Three-index conditions on a few orbitals: cyanogen iodide (ICN) with C–I at 2.9 Å, (10e, 9o)

The model geometry is linear, with these bond lengths in Å: C–I 2.00; C–N 1.16. From there C–I is set to 2.9 Å, the pieces moving rigidly. H is the Coulomb Hamiltonian of 10 electrons in the 9 natural orbitals of a ¹A₁ CASSCF/def2-SVP (core potential on I) solution, with 14 inner orbitals (7 a₁, 1 a₂, 3 b₁, 3 b₂) kept full. This finite model is defined by its integrals in double precision, and its lower bounds say nothing about the continuum.

Orbitals (C2v labels; main atomic weights):
1 (a₁): σ(C–N); N 2s 71%, C 2p 17%
2 (a₁): σ(C–N); N 2p 68%, C 2s 23%
3 (b₁), 4 (b₂): π(C–N); N 2p 54%, C 2p 46%
5 (a₁): σ(C–I); I 5p 45%, C 2p 30%
6 (a₁): σ*(C–I); I 5p 54%, C 2s 21%
7 (b₁), 8 (b₂): π*(C–N); C 2p 53%, N 2p 46%
9 (a₁): σ*(C–N); C 2p 30%, N 2p 24%, C 2s 22%

The determinant Φ with occupations |222220000⟩ lies at −388.7322 hartree. E is H's lowest singlet eigenvalue, in millihartree (mEh) from there, and −E will be called the correlation energy. On which orbitals must T1 and T2′ be imposed to mend the DQG lower bound?

Energy bounds are rounded outwards (lower ones down, upper ones up). The gaps and percentages that follow come from the printed numbers.

⟨H⟩ is linear in the one- and two-electron density matrices (the moments), so its minimum under conditions that every state obeys is a lower bound, here certified in interval arithmetic. The minimizing moments are called the optimum. With annihilators a, occupations n = a†a and their total N, ⟨B†B⟩ ≥ 0 for any linear combination B of monomials aa (D), a†a† (Q) or a†a (G). For aaa (T1) or a†aa (T2), the three-electron terms cancel in ⟨B†B + BB†⟩ ≥ 0. T2′ is ⟨B†B + CC†⟩ ≥ 0, where C is of type a†aa and B adds single annihilators to it. The moments are spin-invariant, and obey the sum rules ⟨X(N − 10)⟩ = ⟨XS_z⟩ = 0 for X = 1 or a†a.

Full CI (1,436 ¹A₁ functions) gives a state Ψ with the leading weights |222220000⟩ 0.795, |222202000⟩ 0.110, |221120110⟩ 0.016, |220220200⟩ 0.013, |222020020⟩ 0.013, |211221100⟩ 0.0056 and occupations 1.992, 1.968, 1.927, 1.927, 1.747, 0.267, 0.077, 0.077, 0.017. Ψ proves E ≤ −207.455 and is numerically exact, so a lower bound's gap to that is its own slack. DQG gives E ≥ −241.2 in 0.6 s, a gap of 33.745 mEh, or 16% of the correlation energy.

Restricted to k orbitals, T1 and T2′ are matrices with one row for each operator, or k(2k² − k + 1) spin-adapted rows. The DQG optimum, with (uncertified) occupations 1.982, 1.937, 1.889, 1.889, 1.740, 0.356, 0.092, 0.092, 0.023, violates them by over 10⁻⁵ on 5 of the 36 pairs, 47 of the 84 triples and 116 of the 126 quadruples of orbitals. An eigenvalue is the least value of a condition's mean square over B with coefficients of norm 1. Each line below adds the conditions on one of the most violated sets to DQG, or on all sets of a size at once, as separate matrices.
orbitals | rows | lowest eigenvalue | E ≥ | DQG gap closed
{5,6} | 14 | −0.012 | −240.3 | 2.7%
{3,7} | 14 | −0.0085 | −241.0 | 0.6%
{2,5,6} | 48 | −0.018 | −239.5 | 5.0%
{3,7,8} | 48 | −0.013 | −239.8 | 4.1%
{4,7,8} | 48 | −0.013 | −239.8 | 4.1%
{1,2,5,6} | 116 | −0.019 | −239.0 | 6.5%
{2,5,6,7} | 116 | −0.019 | −239.4 | 5.3%
{2,5,6,8} | 116 | −0.019 | −239.4 | 5.3%
{2,5,6,9} | 116 | −0.019 | −239.0 | 6.5%
all pairs | 504 | – | −239.9 | 3.9%
all triples | 4032 | – | −237.2 | 12%

Now grow the best of those quadruples, 1, 2 [σ(C–N)], 5 [σ(C–I)] and 6 [σ*(C–I)], by adding each time the orbital that exposes the lowest eigenvalue. The DQG optimum violates T1 on the set. For B = a₆↓a₆↑a₅↑ (braces are anticommutators), {B†, B} = n₅↑n₆↑n₆↓ + (1−n₅↑)(1−n₆↑)(1−n₆↓) = 1 − n₅↑ − n₆↑ − n₆↓ + n₅↑n₆↑ + n₅↑n₆↓ + n₆↑n₆↓ has the mean 0.003 in Ψ, but −0.008 in that optimum.
The DQG optimum violates T2′ on the set. Take B₁ = a†₆↓a₆↑a₅↑, B₂ = a†₂↓a₆↑a₅↑ and B₃ = a†₅↓a₆↑a₅↑.
rounded mean of | Ψ | DQG
{B₁†, B₁} = n₅↑n₆↑(1−n₆↓) + (1−n₅↑)(1−n₆↑)n₆↓ = n₆↓ + n₅↑n₆↑ − n₅↑n₆↓ − n₆↑n₆↓ | 0.0139 | 0.0577
{B₂†, B₂} = (1−n₂↓)n₅↑n₆↑ + n₂↓(1−n₅↑)(1−n₆↑) | 0.0064 | 0.0063
{B₃†, B₃} = n₅↑(1−n₅↓)n₆↑ + (1−n₅↑)n₅↓(1−n₆↑) | 0.0092 | 0.0054
{B₁†, B₂} = −[n₅↑n₆↑ − (1−n₅↑)(1−n₆↑)]a†₂↓a₆↓ = (1 − n₅↑ − n₆↑)a†₂↓a₆↓ | 0.0012 | 0.0039
{B₁†, B₃} = −[n₅↑n₆↑ − (1−n₅↑)(1−n₆↑)]a†₅↓a₆↓ = (1 − n₅↑ − n₆↑)a†₅↓a₆↓ | −0.0032 | −0.0139
{B₂†, B₃} = −[n₅↑n₆↑ − (1−n₅↑)(1−n₆↑)]a†₅↓a₂↓ = (1 − n₅↑ − n₆↑)a†₅↓a₂↓ | 0.0010 | 0.0052
For B = B₁ − 2B₂ + 3B₃, the last column gives ⟨B†B + BB†⟩ = 0.0577 + 4×0.0063 + 9×0.0054 − 4×0.0039 − 6×0.0139 − 12×0.0052 = −0.0299, against 0.0863 in Ψ. With 116 rows on {1,2,5,6} (0.8 s), E ≥ −239.0: 6.5% of the DQG gap is closed.

Adding orbital 3, 4, 7, 8 or 9 would expose an eigenvalue of −0.0061, −0.0061, −0.0040, −0.0040 or −0.0065, so 9 [σ*(C–N)] is next. The previous optimum violates T1 on the enlarged set. Take B₁ = a₉↑a₁↓a₁↑, B₂ = a₉↑a₂↑a₁↓ and B₃ = a₉↑a₅↑a₁↓.
rounded mean of | Ψ | optimum
{B₁†, B₁} = n₁↑n₁↓n₉↑ + (1−n₁↑)(1−n₁↓)(1−n₉↑) = 1 − n₁↑ − n₁↓ − n₉↑ + n₁↑n₁↓ + n₁↑n₉↑ + n₁↓n₉↑ | 0.0071 | 0.0083
{B₂†, B₂} = n₁↓n₂↑n₉↑ + (1−n₁↓)(1−n₂↑)(1−n₉↑) | 0.0039 | 0.0028
{B₃†, B₃} = n₁↓n₅↑n₉↑ + (1−n₁↓)(1−n₅↑)(1−n₉↑) | 0.0056 | 0.0023
{B₁†, B₂} = −[n₁↓n₉↑ − (1−n₁↓)(1−n₉↑)]a†₁↑a₂↑ = (1 − n₁↓ − n₉↑)a†₁↑a₂↑ | −0.0029 | −0.0050
{B₁†, B₃} = −[n₁↓n₉↑ − (1−n₁↓)(1−n₉↑)]a†₁↑a₅↑ = (1 − n₁↓ − n₉↑)a†₁↑a₅↑ | 0.0012 | 0.0014
{B₂†, B₃} = [n₁↓n₉↑ − (1−n₁↓)(1−n₉↑)]a†₂↑a₅↑ = −(1 − n₁↓ − n₉↑)a†₂↑a₅↑ | 0.0018 | 0.0023
For B = B₁ + B₂ − B₃, the last column gives ⟨B†B + BB†⟩ = 0.0083 + 0.0028 + 0.0023 − 2×0.0050 − 2×0.0014 − 2×0.0023 = −0.0040, against 0.0048 in Ψ.
The previous optimum violates T2′ on the enlarged set. Take B₁ = a†₂↓a₉↓a₁↑ and B₂ = a†₁↓a₉↓a₁↑.
rounded mean of | Ψ | optimum
{B₁†, B₁} = n₁↑(1−n₂↓)n₉↓ + (1−n₁↑)n₂↓(1−n₉↓) = n₂↓ − n₁↑n₂↓ + n₁↑n₉↓ − n₂↓n₉↓ | 0.0067 | 0.0081
{B₂†, B₂} = n₁↑(1−n₁↓)n₉↓ + (1−n₁↑)n₁↓(1−n₉↓) | 0.0035 | 0.0025
{B₁†, B₂} = −[n₁↑n₉↓ − (1−n₁↑)(1−n₉↓)]a†₁↓a₂↓ = (1 − n₁↑ − n₉↓)a†₁↓a₂↓ | −0.0029 | −0.0050
In the last column the cross term's size exceeds the Cauchy–Schwarz limit √(0.0081×0.0025) = 0.0045. For B = B₁ + 2B₂, ⟨B†B + BB†⟩ = 0.0081 + 4×0.0025 − 4×0.0050 = −0.0019, against 0.0091 in Ψ. With 230 rows on {1,2,5,6,9} (1.3 s), E ≥ −234.9: 19% of the DQG gap is closed.

Adding orbital 3, 4, 7 or 8 would expose an eigenvalue of −0.0070, −0.0070, −0.0056 or −0.0056, so 3 [π(C–N)] is next. The previous optimum violates T1 on the enlarged set. Take B₁ = a₉↑a₅↑a₃↑, B₂ = a₉↑a₃↑a₂↑ and B₃ = a₉↑a₃↑a₁↑.
rounded mean of | Ψ | optimum
{B₁†, B₁} = n₃↑n₅↑n₉↑ + (1−n₃↑)(1−n₅↑)(1−n₉↑) = 1 − n₃↑ − n₅↑ − n₉↑ + n₃↑n₅↑ + n₃↑n₉↑ + n₅↑n₉↑ | 0.00907 | 0.01399
{B₂†, B₂} = n₂↑n₃↑n₉↑ + (1−n₂↑)(1−n₃↑)(1−n₉↑) | 0.00419 | 0.00821
{B₃†, B₃} = n₁↑n₃↑n₉↑ + (1−n₁↑)(1−n₃↑)(1−n₉↑) | 0.00533 | 0.00645
{B₁†, B₂} = −[n₃↑n₉↑ − (1−n₃↑)(1−n₉↑)]a†₅↑a₂↑ = (1 − n₃↑ − n₉↑)a†₅↑a₂↑ | −0.00157 | −0.00791
{B₁†, B₃} = −[n₃↑n₉↑ − (1−n₃↑)(1−n₉↑)]a†₅↑a₁↑ = (1 − n₃↑ − n₉↑)a†₅↑a₁↑ | 0.00110 | 0.00069
{B₂†, B₃} = [n₃↑n₉↑ − (1−n₃↑)(1−n₉↑)]a†₂↑a₁↑ = −(1 − n₃↑ − n₉↑)a†₂↑a₁↑ | 0.00243 | 0.00470
For B = 3B₁ + 5B₂ − 4B₃, the last column gives ⟨B†B + BB†⟩ = 9×0.01399 + 25×0.00821 + 16×0.00645 − 30×0.00791 − 24×0.00069 − 40×0.00470 = −0.00750, against 0.10096 in Ψ.
The previous optimum violates T2′ on the enlarged set. Take B₁ = a†₂↓a₆↑a₃↑, B₂ = a†₃↓a₆↑a₂↑ and B₃ = a†₃↓a₆↑a₅↑.
rounded mean of | Ψ | optimum
{B₁†, B₁} = (1−n₂↓)n₃↑n₆↑ + n₂↓(1−n₃↑)(1−n₆↑) = n₂↓ − n₂↓n₃↑ − n₂↓n₆↑ + n₃↑n₆↑ | 0.0276 | 0.0260
{B₂†, B₂} = n₂↑(1−n₃↓)n₆↑ + (1−n₂↑)n₃↓(1−n₆↑) | 0.0107 | 0.0138
{B₃†, B₃} = (1−n₃↓)n₅↑n₆↑ + n₃↓(1−n₅↑)(1−n₆↑) | 0.0062 | 0.0049
{B₁†, B₂} = −[n₆↑ + (1−n₆↑)]a†₃↑a†₃↓a₂↓a₂↑ = −a†₃↑a†₃↓a₂↓a₂↑ | −0.0054 | −0.0091
{B₁†, B₃} = [n₆↑ + (1−n₆↑)]a†₃↑a†₃↓a₅↑a₂↓ = a†₃↑a†₃↓a₅↑a₂↓ | −0.0013 | −0.0033
{B₂†, B₃} = [(1−n₃↓)n₆↑ − n₃↓(1−n₆↑)]a†₂↑a₅↑ = −(n₃↓ − n₆↑)a†₂↑a₅↑ | −0.0011 | −0.0066
For B = B₁ + 2B₂ + 3B₃, the last column gives ⟨B†B + BB†⟩ = 0.0260 + 4×0.0138 + 9×0.0049 − 4×0.0091 − 6×0.0033 − 12×0.0066 = −0.0101, against 0.0836 in Ψ. With 402 rows on {1,2,3,5,6,9} (1.7 s), E ≥ −234.3: 20% of the DQG gap is closed.

Adding orbital 4, 7 or 8 would expose an eigenvalue of −0.013, −0.021 or −0.0084, so 7 [π*(C–N)] is next. With 644 rows on {1,2,3,5,6,7,9} (3.5 s), E ≥ −226.21: 44% of the DQG gap is closed.

Adding orbital 4 or 8 would expose an eigenvalue of −0.010 or −0.0094, so 4 [π(C–N)] is next. With 968 rows on {1,2,3,4,5,6,7,9} (4.8 s), E ≥ −222.94: 54% of the DQG gap is closed.

Orbital 8 [π*(C–N)] comes last. With 1,386 rows on {1,2,3,4,5,6,7,8,9} (8.3 s), E ≥ −209.360: 94% of the DQG gap is closed, and 1.905 mEh (0.92% of the correlation energy) is left.

Leaving one orbital out loses part of the full gain, from DQG to T1 and T2′ on all orbitals:
orbital | occupation in Ψ | E ≥ | share of the full gain lost
1 [σ(C–N)] | 1.992 | −223.18 | 43%
2 [σ(C–N)] | 1.968 | −228.3 | 59%
3 [π(C–N)] | 1.927 | −222.85 | 42%
4 [π(C–N)] | 1.927 | −222.85 | 42%
5 [σ(C–I)] | 1.747 | −226.96 | 55%
6 [σ*(C–I)] | 0.267 | −225.22 | 50%
7 [π*(C–N)] | 0.077 | −222.94 | 43%
8 [π*(C–N)] | 0.077 | −222.94 | 43%
9 [σ*(C–N)] | 0.017 | −224.17 | 47%

So 8 of the 9 orbitals, with 70% of the rows, bring 57% of what all 9 gain.